Critical couplings of the tail ln(r)/r⁸ outside a hard core, from Birman–Schwinger traces

In the continuum in three dimensions, H = −∇² − g v(r) (ħ = 1, mass ½), with v(r) = ln(r)/r⁸ outside a hard core at r = 1, where the wavefunction vanishes. Bound states with ℓ = 3 appear at couplings g₁ < g₂ < …. Bound the first two from the sums Tₙ = Σⱼ gⱼ⁻ⁿ, then repeat for ℓ = 4 and for ℓ = 5.

Bounds are rounded outwards (lower ones down, upper ones up). Percentages come from the printed numbers.

At zero energy the decaying radial function is f/r⁴, with f″ − 6f′/r = −g v f and f(∞) = 1. It fits the core when the Jost function D(g) = f(1) vanishes. In f = Σ(−g)ⁿfₙ, with f₀ = 1, the step from v fₙ to fₙ₊₁ turns r^(−p) into r^(2−p)/((p − 2)(p + 5)). Logarithms follow by differentiating in p. With D = Σ(−g)ⁿdₙ:

v f₀ = ln(r)/r⁸
f₁ = 19/(6084r⁶) + ln(r)/(78r⁶)
d₁ = 19/6084 ≈ 0.003122945
d₂ = 1295/375571404, d₃ ≈ 1.958001×10⁻⁹, d₄ ≈ 6.779489×10⁻¹³, d₅ ≈ 1.581023×10⁻¹⁶, d₆ ≈ 2.652115×10⁻²⁰

Decimals are shown rounded, and later steps use unrounded values. D is the determinant Π(1 − g/gⱼ) of a positive kernel, so T₁ = d₁, T₂ = d₁T₁ − 2d₂, and so on by Newton's identities:

T₂ = 361/37015056 − 1295/187785702 ≈ 2.856629×10⁻⁶
T₃ = 241753/27099018618048 − 1295/120261916944 + 510673/86937825000000 ≈ 4.026937×10⁻⁹
T₄ ≈ 1.2575904×10⁻¹¹ − 9.849885×10⁻¹² + 6.114730×10⁻¹² − 2.711796×10⁻¹² ≈ 6.128953×10⁻¹²
T₅ ≈ 9.521785×10⁻¹⁵, T₆ ≈ 1.488561×10⁻¹⁷

Positivity means Tₙ^(−1/n) < g₁ < Tₙ₋₁/Tₙ. By Bonferroni's inequalities, the first zero of D cut off at order n is a lower bound for odd n and an upper one for even n. A validated node count gives 637.745 < g₁ < 637.746, and brackets give each printed bound's relative error, from the middle of that interval.

n | Tₙ^(−1/n) | Tₙ₋₁/Tₙ | zero at order n
1 | 320 (50%) | none | 320 (50%)
2 | 591 (7.3%) | 1094 (72%) | none
3 | 628.5 (1.4%) | 710 (11%) | 549 (14%)
4 | 635.5 (0.35%) | 658 (3.2%) | 681 (6.8%)
5 | 637.17 (0.090%) | 643.7 (0.93%) | 634.7 (0.48%)
6 | 637.58 (0.026%) | 639.7 (0.31%) | 638.01 (0.041%)

Four traces also define a 2×2 Ritz problem, (T₁ − gT₂)(T₃ − gT₄) = (T₂ − gT₃)², or g² − 5911.260g + 3417817 = 0. Its roots G₁ ≈ 649.57 and G₂ ≈ 5261.7 give g₁ ≤ 650, 1.7 times closer than T₃/T₄, and g₂ ≤ 5262. Taking G₂⁻⁴ ≈ 1.30×10⁻¹⁵ out of T₄ raises that trace's bound from 635.555 to g₁ ≥ 635.589, which removes 1.6% of its error. Taking G₁⁻² ≈ 2.3700×10⁻⁶ out of T₂ gives g₂ ≥ 1433, which is 24% below the node count's g₂ ≈ 1890.7.

For ℓ = 4, the divisor is (p − 2)(p + 7):
v f₀ = ln(r)/r⁸
f₁ = 7/(2700r⁶) + ln(r)/(90r⁶)
d₁ = 7/2700 ≈ 0.002592593
d₂ = 251/100018800, d₃ ≈ 1.288320×10⁻⁹, d₄ ≈ 4.112270×10⁻¹³
T₂ = 49/7290000 − 251/50009400 = 473/277830000 ≈ 1.702480×10⁻⁶
T₃ = 473/107163000000 − 251/38578680000 + 45653/11812020242400 ≈ 1.772614×10⁻⁹
T₄ ≈ 4.595665×10⁻¹² − 4.272421×10⁻¹² + 3.340090×10⁻¹² − 1.644908×10⁻¹² ≈ 2.018426×10⁻¹²
Then g² − 7530.064g + 5769553 = 0, so 839.0 ≤ g₁ ≤ 866 and, from T₂, 1647 ≤ g₂ ≤ 6665.

For ℓ = 5, the divisor is (p − 2)(p + 9):
v f₀ = ln(r)/r⁸
f₁ = 23/(10404r⁶) + ln(r)/(102r⁶)
d₁ = 23/10404 ≈ 0.002210688
d₂ = 4331/2278538424, d₃ ≈ 8.887389×10⁻¹⁰, d₄ ≈ 2.627194×10⁻¹³
T₂ = 529/108243216 − 4331/1139269212 ≈ 1.085583×10⁻⁶
T₃ ≈ 2.3998845×10⁻⁹ − 4.2020317×10⁻⁹ + 2.6662167×10⁻⁹ ≈ 8.640695×10⁻¹⁰
T₄ ≈ 1.91018828×10⁻¹² − 2.06345345×10⁻¹² + 1.96472457×10⁻¹² − 1.05087756×10⁻¹² ≈ 7.605818×10⁻¹³
Then g² − 9403.074g + 9255187 = 0, so 1070.8 ≤ g₁ ≤ 1117 and, from T₃, 1897 ≤ g₂ ≤ 8287.

In these two cases node counts give g₁ ≈ 843.57 and 1079.4, and g₂ ≈ 2234.0 and 2607.9, so g₂/g₁ goes from 2.96 to 2.65 and 2.42. Bargmann's 1/T₁ now falls short of g₁ by 54% and 58%, and T₂^(−1/2) by 9.1% and 11%. Since 1117 < 1433, the first ℓ = 5 level binds before the second ℓ = 3 level.